The ³R terms of h⁴ with Coulomb repulsion on a sphere: a test of Hund's first rule by pair counting

Four electrons occupy the 22 states of one l = 5 shell, without spin–orbit coupling. With n_λ the number of pairs of orbital angular momentum λ,
H = 100 n₀ + 24 n₁ + 26 n₂ + n₃ + 4 n₄ − 11 n₅ − 5 n₆ − 16 n₇ − 5 n₈ − 14 n₉ + 21 n₁₀,
scaled and rounded from Coulomb repulsion on a sphere's surface, less its monopole part. Bound E, the lowest of the four ³R terms, and compare it with the term that Hund's rules pick.

Bounds are rounded outwards (lower ones down, upper ones up), and the distance to Hund's term up. Gaps and percentages come from the printed numbers.

Hund's term ⁵T occurs once and contains the determinant with m = 5, 4, 3, 2 up. That has n₅ = 7/13, n₇ ≈ 1.70 and n₉ = 64/17, so, from the unrounded numbers, E(⁵T) ≈ −85.78.

Minimizing ⟨H⟩ over mean n_λ ≥ 0, under conditions that every state obeys, bounds E from below. Of the 6 pairs, spin 1 makes Y = n₁ + n₃ + n₅ + n₇ + n₉ = S(S + 1)/2 + 3·4·2/8 = 4 triplets. L = 13 fixes X = 2 n₁ + 6 n₂ + 12 n₃ + 20 n₄ + 30 n₅ + 42 n₆ + 56 n₇ + 72 n₈ + 90 n₉ + 110 n₁₀ at 182 + 4·2·30 = 422. So E ≥ −70.9, at n₇ = 41/17, n₈ = 2 and n₉ = 27/17. The squares of the charge and spin multipoles of rank k ≤ 10 can't be negative: G_k = 4 + 2 Σ R_k n_λ ≥ 0 and G′_k = 12 + 2 (Σ_(λ odd) − 3 Σ_(λ even)) R_k n_λ ≥ 0, with the 6j symbol R_k = 11(−1)^λ{5 5 λ; 5 5 k}. With v particles unpaired (the seniority), the quasi-spin Casimir gives n₀ = (4 − v)(20 − v)/44. Only v = 4 occurs here, so n₀ = 0.

Each step imposes the violated condition that raises the bound most. Bounds come from the unrounded minima.
1. G₂ = 4 + (390 n₀ + 351 n₁ + 277 n₂ + 176 n₃ + 60 n₄ − 55 n₅ − 149 n₆ − 198 n₇ − 174 n₈ − 45 n₉ + 225 n₁₀)/195 is −0.6 there. Imposing G₂ ≥ 0 gives E ≥ −69.6, at n₆ ≈ 0.731, n₇ ≈ 1.77, n₈ ≈ 1.27 and n₉ ≈ 2.23.
Now all 20 hold. The linear program's multipliers give a certificate, in which no term after the first is negative in this sector. Using Σ n_λ = 6,
H = −18913/272 + (3381/34) n₀ + (1171/34) n₁ + (1811/68) n₂ + (903/68) n₃ + (469/68) n₄ + (249/68) n₅ + (85/4) n₁₀ + (585/272) G₂ − (180/17) (Y − 4) + (5/544) (X − 422) ≥ −18913/272.

The best ³R vector in 11 determinants, with n_λ ≈ 0, 0, 0, 0.0004, 0.30, 0.21, 0.77, 0.90, 0.92, 2.88, 0.01, gives E ≤ −64.2. Its excess of 5.4 over −69.6 comes from the certificate's terms (multiplier times value in the unrounded state), led by (585/272)·1.05 for G₂ (42%), (469/68)·0.300 for n₄ (38%), (249/68)·0.213 for n₅ (14%) and (85/4)·0.00731 for n₁₀ (3%). The other 3% is rounding and smaller terms. The linear program (3 ms) leaves a gap of 25% of 21.6, that vector's distance to ⁵T. For O cubic in the fermion operators, O†O + OO† ≥ 0 has no three-body part. These T1 and T2 conditions (0.2 s) raise the bound to −68.5 (gap 20%).
So 17.2 ≤ E − E(⁵T) ≤ 21.6, with the lower bound from the run with T1 and T2, whose own certificate isn't printed. The ³R terms obey Hund's first rule, as the sum rules already show.

Lower and upper bounds on the lowest term of each of these types, measured from ⁵T:
term | how many | linear program | + T1, T2 | at most
³M | 9 | 18.2 | 22.1 | 30.7
³N | 6 | 17.2 | 21.0 | 28.1
³O | 6 | 16.0 | 19.7 | 25.9
³Q | 4 | 15.9 | 18.4 | 23.9
³R | 4 | 16.1 | 17.2 | 21.6
³T | 2 | 16.5 | 17.4 | 43.2
³U | 2 | 19.3 | 27.9 | 34.7
³V | 1 | 31.4 | 41.3 | 51.0
³W | 1 | 48.4 | 57.0 | 63.6